Cutting planes from counting electrons and coupling spins: 7 electrons in 6 orbitals of the radical N=B[O]

The radical BHNO (SMILES N=B[O]). It lies in the xy plane. Bond lengths in Å: B–O 1.21. We keep 7 electrons in 6 localized ROHF/6-31G* orbitals of the doublet, and freeze the other 14. Filled in the mean field: 1 = sp(O), 2 = πz(B–O), 3 = π(B–O). Half filled: 4 = pz(N). Empty: 5 = π*(B–O), 6 = πz*(B–O).

H = Σ h_pq E_pq + ½ Σ (pq|rs)(E_pq E_rs − δ_qr E_ps), where E_pq = a_p†a_q + b_p†b_q, and a and b annihilate up and down electrons. Our bounds are for this finite model, defined by these rounded integrals, with h_pq = h_qp, (pq|rs) = (qp|rs) = (rs|pq) and all others zero. All energies are in millihartree.
h11 = −4167, h22 = −3644, h33 = −3738, h44 = −1950, h55 = −2410, h66 = −2434, h15 = −9, h24 = 317, h26 = 593, h35 = 599, h46 = −337
(11|11) = 871, (11|22) = 609, (11|33) = 638, (11|44) = 212, (11|55) = 402, (11|66) = 413, (22|22) = 614, (22|33) = 579, (22|44) = 257, (22|55) = 420, (22|66) = 455, (33|33) = 660, (33|44) = 241, (33|55) = 447, (33|66) = 428, (44|44) = 623, (44|55) = 345, (44|66) = 358, (55|55) = 467, (55|66) = 429, (66|66) = 466
(12|12) = 58, (13|13) = 65, (14|14) = 4, (15|15) = 29, (16|16) = 32, (23|23) = 28, (24|24) = 28, (25|25) = 10, (26|26) = 106, (34|34) = 2, (35|35) = 100, (36|36) = 10, (45|45) = 5, (46|46) = 54, (56|56) = 19
(11|15) = 3, (11|24) = −91, (11|26) = −172, (11|35) = −174, (11|46) = 71, (22|15) = 2, (22|24) = −74, (22|26) = −112, (22|35) = −100, (22|46) = 65, (33|15) = 2, (33|24) = −71, (33|26) = −110, (33|35) = −131, (33|46) = 61, (44|15) = −1, (44|24) = 58, (44|26) = 22, (44|35) = 34, (44|46) = −103, (55|24) = −7, (55|26) = 2, (55|35) = 5, (55|46) = 21, (66|15) = 1, (66|24) = −10, (66|26) = 3, (66|35) = −7, (66|46) = 28
(12|14) = −15, (12|16) = −39, (13|15) = −39, (14|16) = 11, (15|24) = −1, (15|26) = −1, (15|35) = −1, (23|25) = −7, (23|34) = −6, (23|36) = −9, (23|45) = 4, (23|56) = 14, (24|26) = 42, (24|35) = 36, (24|46) = −24, (25|34) = 3, (25|36) = 10, (25|45) = 1, (25|56) = 4, (26|35) = 82, (26|46) = −12, (34|36) = 3, (34|56) = −1, (35|46) = −18, (36|45) = −1, (36|56) = 2, (45|56) = 3

How far can a lower bound on the energy E of the lowest doublet be raised by linear inequalities that can be derived by hand, with no new matrix conditions? The variational 2-RDM (two-electron reduced density matrix) lower bound, or bootstrap, is a semidefinite program. Its unknowns are the one- and two-body moments (expectation values), and it minimizes ⟨H⟩ under conditions that the true state meets. The moments that it finds, the minimizer, need not be those of any state. They can be taken real, and averaged over spin rotations and the changes of orbitals' signs that leave H unchanged. For an open shell, averaging over rotations makes the program smaller but the bound weaker. We start with the sum rules ⟨N⟩ = 7, ⟨E_pq N⟩ = 7⟨E_pq⟩ and ⟨S²⟩ = ¾, and with ⟨O†O⟩ ≥ 0 for every O that removes two electrons (the P condition), adds two (Q) or moves one (G). At each step we try several further conditions, and keep the cheapest that gains at least three quarters as much as the best.

For orbital 1, say, n1 = E11, m1 = 2 − n1, q1 = n1 − 1, S1 is its spin, and z1, s1 and d1 project on zero, single and double occupation. A configuration lists the number of electrons in each orbital. The upper bound comes from a trial state, here the lowest doublet eigenvector, at −14560.224. Its main configurations, with their weights rounded down, are 222100 94.5%, 211111 1.2%, 212101 0.96%, 212200 0.93%, 202102 0.81%, 220120 0.52%. Numbers are computed in floating point unless they are called proved. Proved bounds are rounded outwards. Unproved energies and gains can be off by 1 in their last digit, as we round them so that they add up. Working uses the printed numbers, an expectation value given without working uses the unrounded moments, and a 0 may be a small number rounded.

Step 1. P, Q and G give −14565.379, which leaves a gap of 5.155. We show a few of the moments, rounded, in units of 10⁻⁴. We mostly pick ones that differ a lot from the trial state's, or that a test below depends on.
moment | meaning | trial state | minimizer
d6 | πz*(B–O) doubly occupied | 90 | 175
q4 | excess electrons in pz(N) | 159 | 321
q4n5 | excess electrons in pz(N) times electrons in π*(B–O) | 39 | −68
S3·S4 | spin correlation of π(B–O) and pz(N) | −2 | 82
S4·S6 | spin correlation of pz(N) and πz*(B–O) | −89 | −228
E64 | an electron from pz(N) to πz*(B–O) | 305 | 485
E62E53 | electrons from πz(B–O) to πz*(B–O) and from π(B–O) to π*(B–O) | −2116 | −2280
Against the trial state, the minimizer changes the terms of H that move no electrons by +11.16. Among the others, it saves most on moving an electron from pz(N) to πz*(B–O) (−5.39), then two electrons from πz(B–O) and π(B–O) to π*(B–O) and πz*(B–O) (−2.88), then a pair from πz(B–O) to πz*(B–O) (−2.87).

To find the numbered tests, we scan thousands of simple inequalities at the minimizer, and pick a few that it breaks, favouring short ones with a large estimated gain.

(1) An odd number of electrons in π(B–O), pz(N) and π*(B–O) leaves a net spin. With Y = m3 − q4 − n5 and T = S3 − S4 + S5, Y + 2Tz is odd, so its square is at least 1, and averaging over rotations gives 3Y² + 4T² ≥ 3.
⟨Y²⟩ = ⟨1 + m3 + n5 + 2 z3 − s4 + 2 d5 − 2 m3q4 − 2 m3n5 + 2 q4n5⟩ = 10000 + 393 + 357 + 2(75) − 9675 + 2(88) − 2(−12) − 2(519) + 2(−68) = 251
⟨T²⟩ = ⟨¾ s3 + ¾ s4 + ¾ s5 − 2 S3·S4 + 2 S3·S5 − 2 S4·S5⟩ = ¾(243) + ¾(9675) + ¾(181) − 2(82) + 2(−141) − 2(54) ≈ 7020
⟨3Y² + 4T² − 3⟩ = 3(251) + 4(7020) − 30000 = −1167, which is impossible. The trial state gives 70.

(2) While πz*(B–O) holds one electron, the other orbitals have spin 0 or 1, to make ½ in all. Then S6·S = ½(S² + S6² − (S − S6)²) is ¾ or −¼. So S6·S ≥ −¼ s6.
⟨S6·S⟩ = ⟨¾ s6 + S1·S6 + S2·S6 + S3·S6 + S4·S6 + S5·S6⟩ = ¾(136) + 0 + (−80) + 45 + (−228) + (−24) = −185
⟨¼ s6 + S6·S⟩ = ¼(136) + (−185) = −151, which is impossible. The trial state gives 85. Mixing in 151/236 ≈ 64% of the trial state would repair it, so alone it can close at most that much of the gap.

(3) The spin of pz(N) can couple to πz*(B–O) only while that holds one electron, and S4·S6 is −¾ in a singlet and ¼ in a triplet. So S4·S6 ≥ −¾ s6.
⟨¾ s6 + S4·S6⟩ = ¾(136) + (−228) = −126, which is impossible. The trial state gives 109. So alone it can close at most 126/235 ≈ 54% of the gap.

A condition's cost is its number of Lagrange multipliers: one for an equation or inequality, and r(r + 1)/2 for each spin block with r rows, which makes 2034 for P, Q and G. Its gain is the rise in the bound when we add it and solve again.
condition | cost | gain
(1) alone | 1 | 1.185
(2) alone | 1 | 0.641
(3) alone | 1 | 0.724
(1), (2) and (3) | 3 | 1.309
(2) for every choice of orbitals | 6 | 0.641
(3) for every choice of orbitals | 30 | 0.736
(1) for every choice of orbitals | 60 | 1.234
We keep (1) alone, and the gap falls to 3.970.

Step 2.
moment | meaning | trial state | minimizer
d6 | πz*(B–O) doubly occupied | 90 | 171
q4 | excess electrons in pz(N) | 159 | 279
n5n6 | electrons in π*(B–O) times electrons in πz*(B–O) | 153 | 320
S4·S6 | spin correlation of pz(N) and πz*(B–O) | −89 | −178
E64 | an electron from pz(N) to πz*(B–O) | 305 | 437

(4) An orbital that is empty or doubly occupied acts as a spin ½ (Anderson's pseudospin), which adding a pair flips. W = ¼[(n3 − 1)(n4 − 1) + (E34² + E43²)] is a product of the pseudospins of π(B–O) and pz(N). It is ¼ or −¾ if neither is singly occupied, and otherwise 0. So W ≤ ¼(1 − s4).
⟨¼(1 − s4) − W⟩ = ⟨¼ − ¼ q4 − ¼ s4 + ¼ m3q4 − ½ E43²⟩ = 2500 − ¼(279) − ¼(9714) + ¼(−60) − ½(4) = −15.25, which is impossible. The trial state gives 11.9. So alone it can close at most 15.25/27.15 ≈ 56% of the gap.

(5) An odd number of electrons in π(B–O), π*(B–O) and πz*(B–O) leaves a net spin. With Y = m3 − n5 + n6 − 1 and T = S3 + S5 − S6, Y + 2Tz is odd, so 3Y² + 4T² ≥ 3.
⟨Y²⟩ = ⟨1 − m3 + 3 n5 − n6 + 2 z3 + 2 d5 + 2 d6 − 2 m3n5 + 2 m3n6 − 2 n5n6⟩ = 10000 − 361 + 3(346) − 481 + 2(71) + 2(81) + 2(171) − 2(498) + 2(267) − 2(320) = 9740
⟨T²⟩ = ⟨¾ s3 + ¾ s5 + ¾ s6 + 2 S3·S5 − 2 S3·S6 − 2 S5·S6⟩ = ¾(220) + ¾(184) + ¾(140) + 2(−130) − 2(48) − 2(−5) = 62
⟨3Y² + 4T² − 3⟩ = 3(9740) + 4(62) − 30000 = −532, which is impossible. The trial state gives 139. So alone it can close at most 532/671 ≈ 79% of the gap.

(6) The spin of π(B–O) can couple to πz*(B–O) only while that holds one electron. So S3·S6 ≤ ¼ s6.
⟨¼ s6 − S3·S6⟩ = ¼(140) − 48 = −13, which is impossible. The trial state gives 49. So alone it can close at most 13/62 ≈ 21% of the gap.

condition | cost | gain
(4) alone | 1 | 0.143
(5) alone | 1 | 0.177
(6) alone | 1 | 0.039
(3) alone | 1 | 0.124
(4), (5) and (6) | 3 | 0.306
(4) for every choice of orbitals | 30 | 0.143
(6) for every choice of orbitals | 30 | 0.083
(3) for every choice of orbitals | 30 | 0.124
(5) for every choice of orbitals | 60 | 0.208
We keep (4), (5) and (6), and the gap falls to 3.664.

Step 3.
moment | meaning | trial state | minimizer
m2n6 | holes in πz(B–O) times electrons in πz*(B–O) | 634 | 769
S1·S4 | spin correlation of sp(O) and pz(N) | 0 | 3
S2·S4 | spin correlation of πz(B–O) and pz(N) | 5 | 56
S4·S6 | spin correlation of pz(N) and πz*(B–O) | −89 | −138
E62² | a pair from πz(B–O) to πz*(B–O) | −1751 | −2019

(7) An odd number of electrons in πz(B–O), pz(N) and πz*(B–O) leaves a net spin. With Y = m2 − q4 − n6 and T = S2 + S4 + S6, Y + 2Tz is odd, so 3Y² + 4T² ≥ 3.
⟨Y²⟩ = ⟨1 + m2 + n6 + 2 z2 − s4 + 2 d6 − 2 m2q4 − 2 m2n6 + 2 q4n6⟩ = 10000 + 706 + 467 + 2(144) − 9757 + 2(164) − 2(203) − 2(769) + 2(−36) = 16
⟨T²⟩ = ⟨¾ s2 + ¾ s4 + ¾ s6 + 2 S2·S4 + 2 S2·S6 + 2 S4·S6⟩ = ¾(418) + ¾(9757) + ¾(139) + 2(56) + 2(−84) + 2(−138) = 7403.5
⟨3Y² + 4T² − 3⟩ = 3(16) + 4(7403.5) − 30000 = −338, which is impossible. The trial state gives 82. So alone it can close at most 338/420 ≈ 80% of the gap.

(8) The spin of pz(N) can couple to sp(O) only while that holds one electron. So S1·S4 ≤ ¼ s1.
⟨¼ s1 − S1·S4⟩ = ¼(0) − 3 = −3, which is impossible. The trial state gives 0.

A triangle inequality says that the probabilities of an occupation pattern on three spin orbitals and of its opposite have a nonnegative sum.
condition | cost | gain
(7) alone | 1 | 0.112
(8) alone | 1 | 0.038
(3) alone | 1 | 0.041
(7) and (8) | 2 | 0.139
(7) for every choice of orbitals | 20 | 0.114
(8) for every choice of orbitals | 30 | 0.048
(3) for every choice of orbitals | 30 | 0.041
all triangle inequalities | 440 | 0.167
We keep (7) and (8), and the gap falls to 3.525.

In one more step we solve with 4 conditions, but the one that we would keep narrows the gap by under 1%. We stop without it.

Erdahl's T1 condition is ⟨O†O + OO†⟩ ≥ 0 for any sum O of products of three annihilators. The three-body terms cancel. T2 is like T1, but for products of a creator followed by two annihilators. T2′ extends T2 by letting each of its two squares add its own single annihilators, on any of the same orbitals, to O.
These three additions cost 6, and close 32% of the gap. Leaving out each addition in turn would lose 0.198, 0.114 and 0.139. For comparison, P, Q and G would leave 1.095 with all of T1 at a cost of 2695, or 0.151 with all of T2′ at a cost of 30201. On top of all of T2′, our inequalities would add next to nothing.

For the member of the multiplet with Sz = S, which S₊ annihilates, instead of the average over rotations, P, Q and G alone would cost 5772 and leave an energy gap of 1.121.

For the conditions that we kept, the Lagrange multipliers write H as a constant plus terms with nonnegative expectation values (a sum-of-squares certificate, too long to print). Rounding them and the trial state, checking in exact arithmetic and rounding the result outwards proves −14563.750 ≤ E ≤ −14560.224.
Evaluating the certificate in the trial state shows where the remaining gap is, rounded so as to add up: 0.165 in P, 0.728 in Q, 2.323 in G, 0.074 in (1), 0.180 in (4), (5) and (6) and 0.055 in (7) and (8).